A strict-correlation bound on the ground state of two electrons hopping on 11 sites of a simple cubic lattice

A finite lattice model has two spin-polarized electrons, at most one per site. The sites are A (0,0,0), B (1,0,0), C (0,1,0), D (1,1,0), E (2,1,0), F (1,2,0), G (1,3,0), H (1,0,1), J (0,1,1), K (1,1,1), L (0,2,1). The softened Coulomb pair energy 180/(r + 1) is rounded to w = 90, 75, 66, 60, 56, 52, 45, 43 at squared distances r² = 1, 2, 3, 4, 5, 6, 9, 10. A neutralizing background, −(2/11)Σ_j w_ij, gives the rounded site energies v = A −124, B −131, C −137, D −146, E −120, F −131, G −103, H −126, J −134, K −139, L −121. With n_i counting the particles on site i, the Hamiltonian is Ĥ = T + Σ v_i n_i + W, where W is the total repulsion and T hops with amplitude −t = −30 along the bonds AB, AC, BD, BH, CD, CJ, DE, DF, DK, FG, HK, JK, JL. E₀ is its lowest eigenvalue.

Bounds are rounded outwards (lower ones down, upper ones up). Gaps come from the printed numbers.

The pair energies are
   B  C  D  E  F  G  H  J  K  L
A 90 90 75 56 56 43 75 75 66 56
B    75 90 75 60 45 90 66 75 52
C       90 60 75 56 66 90 75 75
D          90 90 60 75 75 90 66
E             75 56 66 56 75 52
F                90 56 66 75 75
G                   43 52 56 66
H                      75 90 56
J                         90 90
K                            75

Upper bounds. Without hopping, the best configuration (list of occupied sites) is DJ, with repulsion 75 and site energy −280, so E₀ ≤ −205. A trial vector from diagonalizing 55 states gives E₀ ≤ −323.17, with ⟨n⟩ = A 0.05, B 0.18, C 0.17, D 0.40, E 0.08, F 0.19, G 0.05, H 0.06, J 0.47, K 0.17, L 0.18. Gaps are relative to the 118.17 that hopping gains.

Lower bounds. For any potential u, Ĥ = (T + Σ (v_i + u_i) n_i) + (W − Σ u_i n_i). The first part describes free fermions, and is at least the sum of its lowest filled levels, which are rounded down here. The second is classical, and is at least its minimum over the 55 configurations.
1. Take u = 0. The filled levels sum to −222.74 − 173.61 = −396.35. The classical minimum is 43, at AG (tied with GH). So E₀ ≥ −353.35 (gap 26%).
2. Take u = −v, which leaves bare hopping. The filled levels sum to −86.11 − 42.43 = −128.54. The classical minimum is 75 − 280 = −205, at DJ. So E₀ ≥ −333.54 (gap 8.8%).
3. Take the mean field of the trial occupations, Σ_{j≠i} w_ij ⟨n_j⟩, rounded and shifted: u = (26, 17, 34, 15, 18, 19, 0, 26, 3, 36, 17). The filled levels sum to −202.16 − 161.76 = −363.92. The classical minimum is 66 − 62 = 4, at AK. So E₀ ≥ −359.92 (gap 31%).
4. Maximize over u, which is Kohn–Sham theory with the strictly correlated functional, and round: u = (7, 10, 19, 23, 4, 14, 0, 7, 17, 21, 7). The filled levels sum to −205.64 − 158.97 = −364.61. The classical minimum is 56 − 21 = 35, at AF (tied with 9 others). So E₀ ≥ −329.61 (gap 5.4%).

Before u is rounded, mixtures of the free ground states and of the classical minima share one density, A 0.06, B 0.21, C 0.19, D 0.37, E 0.07, F 0.15, G 0.03, H 0.07, J 0.47, K 0.19, L 0.18 (uncertified; rounding makes them total 1.99). The determinant of the filled levels is itself a trial state, with energy at most −322.5. The gap of 6.44 has two sources: the trial vector lies 0.56 above step 4's sum of levels and 5.88 above its classical minimum. Eight of the vector's likeliest configurations are
configuration | repulsion W | Σu | W − Σu above its minimum | probability
DJ | 75 | 40 | 0 | 0.193
BJ | 66 | 27 | 4 | 0.084
DL | 66 | 30 | 1 | 0.070
FJ | 66 | 31 | 0 | 0.062
DK | 90 | 44 | 11 | 0.051
CD | 90 | 42 | 13 | 0.049
FK | 75 | 35 | 5 | 0.035
EJ | 56 | 21 | 0 | 0.034

Changing the hopping, with u optimized anew and each gap relative to that hopping's gain:
t | E₀ ≥, with u = 0 | E₀ ≥, best u | E₀ ≤ | gap
2 | −244.1 | −211.06 | −208.31 | 83%
5 | −252.4 | −223.35 | −218.70 | 34%
20 | −311.4 | −286.94 | −280.68 | 8.3%
30 | −353.4 | −329.61 | −323.17 | 5.4%
50 | −438.3 | −415.09 | −408.56 | 3.2%
200 | −1079.8 | −1057.42 | −1050.86 | 0.78%